Raising a lower bound one Pauli string at a time: 8 electrons in 8 orbitals of [3]dendralene with the three bonds at C5 each 24° out of plane

[3]dendralene (C₆H₈, SMILES C=CC(=C)C=C, with its heavy atoms numbered from the left), with the three bonds at C5 each 24° out of plane. Bond lengths in Å: C3–C5 1.46; C5–C6 1.33; C5–H12 1.08. We keep 8 electrons in 8 delocalized RHF/6-31G orbitals, named by their main parts, and freeze the other 36. Filled in the mean field: 1 = σ(C5–C6) + σ(C3–C5) + σ(C5–H12), 2 = σ(C5–C6) − σ(C3–C5) − σ(C5–H12), 3 = σ(C3–C5) − σ(C5–H12), 4 = π(C5–C6). Empty: 5 = π*(C5–C6), 6 = σ*(C5–H12) + σ*(C3–C5), 7 = σ*(C5–H12) − σ*(C3–C5), 8 = σ*(C5–C6).

We keep only the states in which each of the orbital pairs (1, 8), (2, 7), (3, 6) and (4, 5) holds one up and one down electron. Each electron is then a qubit, which is 0 in the first orbital of its pair and 1 in the second. Qubits 1, 2, 3 and 4 are the pairs' up electrons, and 5, 6, 7 and 8 their down electrons. Leaving out states can only raise the energy, so a lower bound for these qubits is not one for the whole active space. In Pauli strings, with rounded coefficients in millihartree and without its constant or any very small terms, H is defined as the average of this sum and its image under the exchange of qubits 1 ↔ 5, 2 ↔ 6, 3 ↔ 7 and 4 ↔ 8:
−29 X1 − 1432 Z1 − 36 X2 − 948 Z2 − 32 X3 − 793 Z3 − 9 X4 − 290 Z4 − 35 X1X2 + 16 X1Z2 + 25 Y1Y2 + 9 Z1X2 − 41 Z1Z2 − 23 X1X3 − 8 X1Z3 + 22 Y1Y3 + 22 Z1X3 − 24 Z1Z3 + 83 X1X4 + 21 X1Z4 − 12 Y1Y4 + 28 Z1X4 − 6 Z1Z4 + 88 X1X5 + 24 X1Z5 + 19 Z1Z5 − 69 X1X6 − 30 X1Z6 + 7 Z1X6 − 18 Z1Z6 − 88 X1X7 − 15 X1Z7 + 20 Z1X7 + 8 Z1Z7 + 130 X1X8 + 22 X1Z8 + 44 Z1X8 + 13 Z1Z8 + 35 X2X3 + 8 X2Z3 − 9 Y2Y3 − 3 Z2X3 − 12 Z2Z3 − 70 X2X4 + 4 X2Z4 + 5 Y2Y4 − 32 Z2X4 − 9 Z2Z4 + 93 X2X6 − 4 X2Z6 + 24 Z2Z6 + 100 X2X7 + 18 X2Z7 − 11 Z2X7 − 93 X2X8 − 7 X2Z8 − 45 Z2X8 − 4 Z2Z8 − 61 X3X4 + 4 X3Z4 + 4 Y3Y4 − 7 Z3X4 − 2 Z3Z4 + 131 X3X7 + 9 X3Z7 + 9 Z3Z7 − 80 X3X8 − 9 X3Z8 − 15 Z3X8 + 143 X4X8 + 36 X4Z8 + 7 Z4Z8

E₀ is the lowest eigenvalue of this H. Its energy is linear in the moments, the expectation values of Pauli strings. As H is real, we can take the state to be real, so that strings with an odd number of Y's have moment zero. We also average the state over the exchange, so that a string and its image have the same moment. Minimizing ⟨H⟩ over all values of the moments that meet a chosen set of necessary conditions is a semidefinite program, and gives a lower bound (the moment or sum-of-squares hierarchy, or bootstrap).

The conditions that we impose are:
- Box bounds: every moment is within ±1.
- The square O†O has ⟨O†O⟩ ≥ 0 for every real combination O of the operators in a chosen basis, so that their moment matrix ⟨A†B⟩ is positive semidefinite. The basis can hold 1 and any string on one or two qubits, times i if it has an odd number of Y's. Products follow from X² = Y² = Z² = 1, XY = iZ, YZ = iX and ZX = iY. A moment enters the program when it first appears in H or in a condition, so a larger basis can bring new unknowns. So we test a candidate on the known part of its matrix, leaving out the operators whose products with it are new moments.

This H is small enough to diagonalize, so we do that first. To make a trial state, we take the main kets of the exact lowest state, and optimize and round their amplitudes. This trial state, which we don't normalize, gives an upper bound. Its kets give the qubits in order, with Z = 1 on 0 and Z = −1 on 1.
ψ = 200|00000000⟩ − 43|00010001⟩ − 15|00100010⟩ − 9|01000100⟩ − 6|10001000⟩ − 6|00011000⟩ − 6|10000001⟩ − 5|00100100⟩ + 5|00010100⟩ − 5|01000010⟩ + 5|00010010⟩ + 5|01000001⟩ + 5|00100001⟩ − 4|00010000⟩ − 4|00000001⟩ + 4|00110011⟩ − 3|10010000⟩ + 3|00101000⟩ + 3|10000010⟩ − 3|00001001⟩ + 2|11000000⟩ + 2|01010000⟩ + 2|00110000⟩ + 2|01001000⟩ + 2|10000100⟩ + 2|00001100⟩ + 2|00000101⟩ + 2|01010101⟩ + 2|00000011⟩ + |10011001⟩ + |00110101⟩ + |01010011⟩
Its energy is U ≈ −3561.689, and its correlation energy, counted from its first ket, is 63. By the gap we mean U minus the lower bound, and by a gain or loss a rise or fall of the lower bound. We also use E₀ to judge our progress and decide when to stop.

We start with these operators in the basis:
Basis: 1, X1, iY1, Z1, X2, iY2, Z2, X3, iY3, Z3, X4, iY4, Z4, X5, iY5, Z5, X6, iY6, Z6, X7, iY7, Z7, X8, iY8, Z8
The bound is then −3569.57.

At each step we look for single operators or small groups that would rule out the current minimizer, and shortlist them, mainly by cheap estimates that use ψ. We try each candidate by solving again, and keep the one that raises the bound most per operator. Those that we show or work through are picked afterwards: the winner, and a sample that favours large gains and violations. Choices are made before rounding, and ties or very near ties are broken arbitrarily. Gains, losses and computed bounds follow from the rounded gaps, so a very small gain or loss shows as zero. Moments, matrix entries, weights and other diagnostics are each rounded from unrounded values, so they can disagree in the last digits, or show as zero when small. Numbers are computed in floating point unless they are called proved. Proved bounds are rounded outwards, and the windows between them come from the printed numbers, as do percentages. By the minimizer we mean the optimal moments, taken near their analytic centre if they aren't unique.

In tables, O combines the new operators, and perhaps some already in the basis, so that its square has a negative average at the minimizer.

Steps 1 and 2, showing only what we keep:
step | gap | add | O | ⟨O†O⟩ | in ψ | gain
1 | 7.88 | iY4Z8 | iY4 + 0.6 X4 − 0.6 iY4Z8 + 0.5 X8 | −0.28 | 0.016 | 3.50
2 | 4.38 | iY3Z7 | iY3 + 0.5 X3 − 0.5 iY3Z7 + 0.2 X7 | −0.026 | 0.0060 | 1.00

The dual solution is a certificate: it writes ⟨H⟩ as the bound plus nonnegative terms, such as weighted squares. A term's slack is its value in ψ, so the slacks add up to the gap and show where the bound, or ψ, falls short. In a tight certificate, an operator's square can therefore have a large weight only if the operator nearly annihilates ψ. A certificate's split into squares isn't unique, so squares that we quote in different places can come from different splits. If a square averages to −v at the minimizer, forcing it up to zero should raise the bound by about kv²/2, where k is its stiffness. A new operator often gains more than that, since it allows other squares too. One extra solve gives the stiffness of every square: 1/k = gᵀ(∇²Φ)⁻¹g, where g is the gradient of that average with respect to the independent moments, and Φ = −μ Σ log det is the interior-point solver's barrier, summed over the blocks and scalar inequalities, at the central path's point with μ = gap/200.

Step 3. The gap is 3.38. We try 29 candidates, and show 7.
Terms with most slack, taking at most one from each block: the square of X1 + 0.99 X5 − 0.92 X7 + 0.86 X8 + … with weight 62 has 1.2.
The off-diagonal moments that lower the minimizer's energy most, relative to ψ, are ⟨X2X6⟩ = −0.096 (−0.087 in ψ; coefficient 93 in ⟨H⟩, counting every term with this moment), ⟨X1X7⟩ = 0.035 (0.026 in ψ; coefficient −88 in ⟨H⟩), ⟨X1X8⟩ = −0.055 (−0.049 in ψ; coefficient 130 in ⟨H⟩) and ⟨X3X7⟩ = −0.153 (−0.148 in ψ; coefficient 131 in ⟨H⟩).
add | lowest eigenvector of the enlarged matrix | eigenvalue −v | eigenvector's square in ψ | k | kv²/2 | gain
iX2Y6 | 0.6 Z2 + 0.6 Z6 + 0.1 iX2Y6 − 0.3 + … | −0.014 | 0.0083 | 6400 | 0.63 | 0.51
iY2X6 | 0.6 Z6 + 0.6 Z2 + 0.1 iY2X6 − 0.3 + … | −0.014 | 0.0083 | 6400 | 0.63 | 0.51
Z2X6, X6Z8 | 0.7 X6 + 0.5 iY6 − 0.4 Z2X6 + 0.1 X6Z8 + … | −0.0087 | 0.0049 | 17000 | 0.64 | 0.48
iY3X7 | 0.6 Z7 + 0.6 Z3 − 0.2 Z6 + 0.2 iY3X7 + … | −0.030 | 0.025 | 110 | 0.05 | 0.14
iX4Y8 | 0.5 Z4 + 0.5 Z8 − 0.4 Z3 + 0.4 iX4Y8 + … | −0.080 | 0.020 | 27 | 0.09 | 0.21
iY4X8 | 0.5 Z8 + 0.5 Z4 − 0.4 Z7 + 0.4 iY4X8 + … | −0.080 | 0.020 | 27 | 0.09 | 0.21
Z7X8 | 0.7 iY8 + 0.6 Z7X8 − 0.3 iY4 − 0.03 iY1 + … | −0.046 | 0.012 | 87 | 0.09 | 0.10
We keep iX2Y6.

Step 4. The gap is 2.865. We try 29 candidates, and show 8.
The minimizer has ⟨Z3Z4⟩ = 0.953 (0.89 in ψ) and ⟨Y4Y8⟩ = 0.41. For O = Z4 − 0.9 Z3 + 0.4 iX4Y8,
⟨O†O⟩ = 1.97 − 1.8⟨Z3Z4⟩ − 0.8⟨Y4Y8⟩ = 1.970 − 1.715 − 0.328 = −0.073, against 0.030 in ψ.
Adding iX4Y8 would bring in 8 new moments, and give the enlarged matrix the lowest eigenvalue −0.076, whose eigenvector's square has stiffness 27, which suggests a gain of 0.078. It gains 0.217.
Other candidates:
add | eigenvector | −v | in ψ | k | kv²/2 | gain
Z1X2 | 0.8 iY2 + 0.5 Z1X2 + 0.3 X2 − 0.07 iY6 + … | −0.0039 | 0.0027 | 31000 | 0.24 | 0.190
iZ1Y2 | 0.8 X2 + 0.5 iZ1Y2 + 0.3 iY2 + 0.07 X6 + … | −0.0037 | 0.0029 | 32000 | 0.22 | 0.191
iY1X5 | 0.6 Z5 + 0.5 Z1 + 0.07 iY1X5 − 0.6 + … | −0.0038 | 0.0062 | 28000 | 0.20 | 0.197
iY2X6 | 0.6 Z2 − 0.6 Z6 + 0.3 iX2Y6 − 0.3 iY2X6 + … | −0.0011 | 0.0051 | 11000 | 0.007 | 0.010
iZ3Y8, iZ4Y8, iZ7Y8 | 0.5 X8 − 0.5 iZ4Y8 + 0.5 iZ7Y8 + 0.4 iZ3Y8 + … | −0.081 | 0.020 | 22 | 0.072 | 0.223
iY4X5 | 0.7 Z5 + 0.5 Z4 − 0.4 Z8 + 0.07 iY4X5 + … | −0.0049 | 0.0080 | 15000 | 0.18 | 0.251
iY4X8 | 0.5 Z8 + 0.5 Z4 − 0.4 Z7 + 0.4 iY4X8 + … | −0.076 | 0.020 | 27 | 0.078 | 0.220
We keep iY4X5.

Step 5. The gap is 2.614. We try 29 candidates, and show 10.
The minimizer has ⟨Z3Z4⟩ = 0.954 (0.89 in ψ) and ⟨Y4Y8⟩ = 0.42. For O = X8 + 0.9 iZ7Y8 − 0.4 iY4Z8,
⟨O†O⟩ = 1.97 − 1.8⟨Z3Z4⟩ − 0.8⟨Y4Y8⟩ = 1.970 − 1.717 − 0.336 = −0.083, against 0.030 in ψ.
Adding iZ7Y8 would bring in 7 new moments, and give eigenvalue −0.047 and stiffness 100, so we expect 0.11. It gains 0.104.
Other candidates:
add | eigenvector | −v | in ψ | k | kv²/2 | gain
Z1X2 | 0.8 iY2 + 0.5 Z1X2 + 0.3 X2 − 0.07 iY6 + … | −0.0029 | 0.0024 | 38000 | 0.16 | 0.156
iX1Y5 | 0.6 Z5 + 0.4 Z1 + 0.06 iX1Y5 − 0.6 + … | −0.0033 | 0.0033 | 37000 | 0.20 | 0.236
iY1X5 | 0.7 Z5 + 0.4 Z1 + 0.06 iY1X5 − 0.6 + … | −0.0032 | 0.0032 | 40000 | 0.20 | 0.233
iZ1Y5 | 0.8 iY5 + 0.5 X5 − 0.3 iZ1Y5 + 0.08 X1 + … | −0.0020 | 0.00071 | 66000 | 0.13 | 0.127
iY2Z3 | 0.8 X2 + 0.4 iY2Z3 + 0.4 iY2 − 0.3 iY3Z7 + … | −0.0042 | 0.0035 | 14000 | 0.12 | 0.229
Z3X4 | 0.7 iY4 + 0.6 Z3X4 − 0.3 iY8 + 0.03 X4 + … | −0.044 | 0.012 | 110 | 0.11 | 0.090
iX4Y8 | 0.5 Z4 + 0.5 Z8 − 0.4 Z3 + 0.4 iX4Y8 + … | −0.080 | 0.019 | 34 | 0.11 | 0.203
iY4X8 | 0.5 Z8 + 0.5 Z4 − 0.4 Z7 + 0.4 iY4X8 + … | −0.080 | 0.018 | 34 | 0.11 | 0.201
Z5X6 | 0.8 iY6 + 0.5 Z5X6 + 0.3 X6 − 0.07 iY2 + … | −0.0029 | 0.0024 | 37000 | 0.16 | 0.156
We keep iX1Y5.

Step 6. The gap is 2.378. We try 29 candidates, and show 10.
(a) The minimizer has ⟨Z2Z3⟩ = 0.9894 (0.979 in ψ), ⟨X2X7⟩ = −0.051 and ⟨Y3Y7⟩ = 0.157. For O = X7 + iZ6Y7 − 0.16 iY3Z7 + 0.05 X2,
⟨O†O⟩ = 2.0281 − 2⟨Z2Z3⟩ − 0.32⟨Y3Y7⟩ + 0.1⟨X2X7⟩ = 2.0281 − 1.9788 − 0.0502 − 0.0051 = −0.0060, against 0.018 in ψ.
Adding iZ6Y7 would bring in 9 new moments, and give eigenvalue −0.0065 and stiffness 6700, so we expect 0.14. It gains 0.219.
(b) The minimizer has ⟨Z3Z8⟩ = 0.950 (0.90 in ψ) and ⟨Y4Y8⟩ = 0.42. For O = X8 + 0.9 iZ3Y8 − 0.4 iY4Z8,
⟨O†O⟩ = 1.97 − 1.8⟨Z3Z8⟩ − 0.8⟨Y4Y8⟩ = 1.970 − 1.710 − 0.336 = −0.076, against 0.027 in ψ.
Adding iZ3Y8 would bring in 8 new moments, and give eigenvalue −0.041 and stiffness 110, so we expect 0.092. It gains 0.088.
Gains from other candidates: iY1Z3 and iY1Z7 → 0.146; X2Z3 → 0.213; Z2X3 → 0.192; iZ2Y3 → 0.194; X4Z7 → 0.079; iX4Y8 → 0.193; iY4X8 → 0.191; iY6Z7 → 0.216.
We keep iZ6Y7. The new certificate has iZ6Y7 in the square of X7 + 0.94 iY7 − 0.68 iY6 + 0.05 iZ6Y7 + …, with weight 204.

Step 7. The gap is 2.159. We try 29 candidates, and show 6.
Terms with most slack: the square of X5 + 0.95 iY5 − 0.6 X6 − 0.55 iY6 + … with weight 224 has 1.1.
The minimizer has ⟨Y1Z2Y3X5⟩ = 0.061 (0.00 in ψ; coefficient 0 in ⟨H⟩), ⟨Z1⟩ = 0.995, ⟨Z2⟩ = 0.992 and ⟨Y1Y3X5⟩ = 0.005. For O = iX1Y5 − Y1Y5 − iZ6Y7 + 0.9 iY7,
⟨O†O⟩ = 3.81 − 2⟨Z1⟩ − 2⟨Y1Z2Y3X5⟩ + 1.8⟨Y1Y3X5⟩ − 1.8⟨Z2⟩ = 3.810 − 1.990 − 0.122 + 0.009 − 1.786 = −0.079, against 0.032 in ψ.
Adding Y1Y5 would bring in 7 new moments, and give eigenvalue −0.035 and stiffness 14, so we expect 0.009. It gains 0.015.
Other candidates:
add | eigenvector | −v | in ψ | k | kv²/2 | gain
X1X5 | 0.6 iX1Y5 + 0.5 X1X5 − 0.4 iZ6Y7 + 0.3 iY7 + … | −0.036 | 0.011 | 14 | 0.009 | 0.018
X4Z8 | 0.6 X4Z8 + 0.5 iY4 + 0.4 iY4Z8 + 0.4 X4 + … | −0.0053 | 0.0012 | 9700 | 0.14 | 0.186
Z4X8 | 0.6 iY8 + 0.5 Z4X8 + 0.5 X4 + 0.3 iY4Z8 + … | −0.0042 | 0.0017 | 10000 | 0.088 | 0.177
Z6X7 | 0.7 iZ6Y7 + 0.6 Z6X7 − 0.2 iY3 + 0.2 X7 + … | −0.0033 | 0.0046 | 260 | 0.001 | 0.018
X6Z8 | 0.7 iY6 + 0.7 X6 + 0.09 X6Z8 + 0.07 iY4 + … | −0.0013 | 0.0017 | 29000 | 0.025 | 0.059
We keep X4Z8. The new certificate has X4Z8 in the square of iY8 + 0.75 X8 + 0.75 X4Z8 + 0.37 iY4Z8 + …, with weight 60, and its cross terms with X4Z8 supply 90 of the coefficient 143 of ⟨X4X8⟩ in ⟨H⟩.

Step 8. The gap is 1.973. We try 31 candidates, and show 6.
The minimizer has ⟨Z2Z4⟩ = 0.920 (0.900 in ψ) and ⟨Y4Y8⟩ = 0.414. For O = Z4 − 0.9 Z2 + 0.4 iX4Y8,
⟨O†O⟩ = 1.97 − 1.8⟨Z2Z4⟩ − 0.8⟨Y4Y8⟩ = 1.9700 − 1.6560 − 0.3312 = −0.0172, against 0.019 in ψ.
Adding iX4Y8 would bring in 10 new moments, and give eigenvalue −0.018 and stiffness 160, so we expect 0.026. It gains 0.077.
Other candidates:
add | eigenvector | −v | in ψ | k | kv²/2 | gain
X1X5 | 0.6 iX1Y5 + 0.5 X1X5 − 0.3 iZ6Y7 − 0.3 iY3Z7 + … | −0.033 | 0.012 | 15 | 0.008 | 0.021
iY3X5 | 0.7 Z5 − 0.4 Z7 − 0.04 iY3X5 − 0.4 + … | −0.0015 | 0.0030 | 27000 | 0.030 | 0.100
iY4Z6 | 0.7 iY4Z6 − 0.6 iY4Z8 + 0.4 X8 + 0.3 X4 + … | −0.013 | 0.0065 | 440 | 0.037 | 0.064
iX5Y6, iY5X6 | 0.6 Z6 − 0.5 Z5 − 0.4 iY5X6 + 0.4 iX5Y6 + … | −0.0039 | 0.0022 | 9800 | 0.075 | 0.168
iZ5Y6 | 0.8 X6 + 0.5 iY6 + 0.3 iZ5Y6 + 0.07 X2 + … | −0.0010 | 0.0015 | 45000 | 0.023 | 0.043
We keep iY3X5.

Step 9. The gap is 1.873. We try 29 candidates, and show 8.
add | eigenvector | −v | in ψ | k | kv²/2 | gain
Y1Y5 | 0.6 iX1Y5 − 0.5 Y1Y5 − 0.5 iZ6Y7 + 0.4 iY7 + … | −0.041 | 0.011 | 12 | 0.010 | 0.015
iY2X5 | 0.6 Z5 + 0.2 Z2 − 0.023 iY2X5 − 0.6 + … | −0.00050 | 0.0015 | 130000 | 0.016 | 0.059
Z2Z6 | 0.5 Z2 − 0.5 Z2Z6 + 0.5 Z6 − 0.5 + … | −0.0035 | 0.00051 | 3300 | 0.020 | 0.013
iX2Y8 | 0.7 Z2 − 0.4 Z4 − 0.05 iX2Y8 − 0.4 + … | −0.0022 | 0.0043 | 7500 | 0.018 | 0.101
iZ3Y4 | 0.5 X4 + 0.5 iZ3Y4 + 0.4 X8 − 0.3 iY4Z8 + … | −0.012 | 0.0070 | 23 | 0.002 | 0.004
iY3X6 | 0.5 Z6 + 0.4 Z2 + 0.04 iY3X6 − 0.6 + … | −0.0011 | 0.0042 | 96000 | 0.058 | 0.051
iX4Y8 | 0.6 Z4 + 0.4 Z8 + 0.4 iX4Y8 − 0.3 Z2 + … | −0.024 | 0.011 | 33 | 0.010 | 0.083
iY4X8 | 0.5 Z8 + 0.5 Z4 + 0.4 iY4X8 − 0.3 Z6 + … | −0.024 | 0.012 | 32 | 0.009 | 0.084
We keep iX2Y8.

Step 10. The gap is 1.772. We try 30 candidates, and show 8.
add | eigenvector | −v | in ψ | k | kv²/2 | gain
X1X5 | 0.7 iX1Y5 + 0.6 X1X5 − 0.3 iX2Y8 + 0.08 iZ6Y7 + … | −0.11 | 0.11 | 0.50 | 0.003 | 0.020
Z2X4, X4Z6 | 0.6 iY4 + 0.4 X4Z6 + 0.4 Z2X4 − 0.4 X4Z8 + … | −0.016 | 0.010 | 270 | 0.035 | 0.036
Y2Y8 | 0.7 iX2Y8 − 0.6 Y2Y8 − 0.3 iX1Y5 + 0.2 iY4X5 + … | −0.13 | 0.13 | 0.35 | 0.003 | 0.007
iY4Z6 | 0.7 iY4Z6 + 0.5 X4 − 0.4 iY4Z8 + 0.4 X8 + … | −0.012 | 0.0059 | 460 | 0.033 | 0.040
iX4Y8 | 0.6 Z4 + 0.4 Z8 + 0.4 iX4Y8 − 0.3 Z2 + … | −0.022 | 0.010 | 59 | 0.014 | 0.070
iY4X8 | 0.5 Z8 + 0.5 Z4 + 0.4 iY4X8 − 0.3 Z2 + … | −0.022 | 0.011 | 57 | 0.014 | 0.067
Z6X8 | 0.8 iY8 + 0.6 Z6X8 + 0.2 X4Z8 + 0.1 X8 + … | −0.0088 | 0.0048 | 820 | 0.032 | 0.035
iZ6Y8 | 0.8 X8 + 0.6 iZ6Y8 − 0.2 iY4Z8 + 0.1 iY8 + … | −0.0087 | 0.0049 | 820 | 0.031 | 0.043
We keep iX4Y8.

Step 11. The gap is 1.702. We try 30 candidates, and show 6.
add | eigenvector | −v | in ψ | k | kv²/2 | gain
X1Z2 | 0.8 iY1 + 0.6 X1 + 0.1 X1Z2 − 0.04 iY5 + … | −0.00025 | 0.00060 | 410000 | 0.013 | 0.028
X1X5 | 0.6 iX1Y5 + 0.6 X1X5 + 0.2 iY3Z7 − 0.2 iY3 + … | −0.029 | 0.021 | 7.1 | 0.003 | 0.023
iY2Z6 | 0.8 iY2 + 0.5 X2 − 0.2 iY2Z6 + 0.2 X6 + … | −0.00081 | 0.00059 | 200000 | 0.066 | 0.079
Z2Z6 | 0.5 Z2 − 0.5 Z2Z6 + 0.5 Z6 − 0.5 + … | −0.0042 | 0.00042 | 16000 | 0.14 | 0.068
iX2Y7 | 0.7 Z2 + 0.3 Z7 + 0.05 iX2Y7 − 0.6 + … | −0.0016 | 0.0018 | 22000 | 0.028 | 0.072
iZ3Y5, iY5Z7 | 0.7 X5 + 0.7 iY5 + 0.2 iY5Z7 − 0.1 iZ3Y5 + … | −0.00041 | 0.00072 | 230000 | 0.019 | 0.038
We keep iY2Z6. The new certificate has iY2Z6 in the square of X6 + 0.97 iY6 + 0.24 iY2 − 0.11 iY2Z6 + …, with weight 387.

With 11 operators added, the bound is −3563.312 and the gap is 1.623. We stop here, because little is left to gain in this way.

To see which of the first 10 choices still matter, we take each out of the final basis in turn:
operators | gain when added | loss if removed now
iY4Z8 | 3.50 | 0.126
iY3Z7 | 1.00 | 0.636
iX2Y6 | 0.51 | 0.018
iY4X5 | 0.251 | 0.272
iX1Y5 | 0.236 | 0.227
iZ6Y7 | 0.219 | 0.129
X4Z8 | 0.186 | 0.175
iY3X5 | 0.100 | 0.108
iX2Y8 | 0.101 | 0.026
iX4Y8 | 0.070 | 0.126

The sum-of-squares certificate for the conditions that we chose, rounded to rational numbers and verified in exact arithmetic, proves E₀ ≥ −3563.312. These are some of its main squares:
weight | operator | slack
421 | X6 + 0.99 iY6 + 0.13 iY2 + 0.11 X2 + … | 0.22
391 | X7 + 0.93 iY7 + 0.17 X3 + 0.15 iY3 + … | 0.36
373 | X1 + 0.99 iY1 + 0.11 X8 + 0.1 X5 + … | 0.31
274 | X5 + 0.99 iY5 − 0.14 X2 − 0.12 iY2 + … | 0.22
112 | X8 + 0.82 iY8 + 0.38 iY4 + 0.34 X4 + … | 0.19
82 | Z5 − 0.18 Z6 − 0.14 Z7 − 0.78 + … | 0.16
To see why X6 and iY6 go together, note that X6|00000000⟩ = −iY6|00000000⟩. So this ket of ψ is annihilated by X6 + iY6. Its square averages to 0.014 in ψ, against 1.0 for X6 alone.
Note that X7|00000000⟩ = −iY7|00000000⟩. So this ket of ψ is annihilated by X7 + iY7. Its square averages to 0.029 in ψ, against 1.0 for X7 alone.
Note that X1|00000000⟩ = −iY1|00000000⟩. So this ket of ψ is annihilated by X1 + iY1. Its square averages to 0.009 in ψ, against 1.0 for X1 alone.

With the trial state, we have proved −3563.312 ≤ E₀ ≤ −3561.688, a window of 1.624, or 2.6% of ψ's correlation energy. Our earlier diagonalization gave E₀ ≈ −3562.911, so the lower bound is off by 0.401 and the upper by 1.223.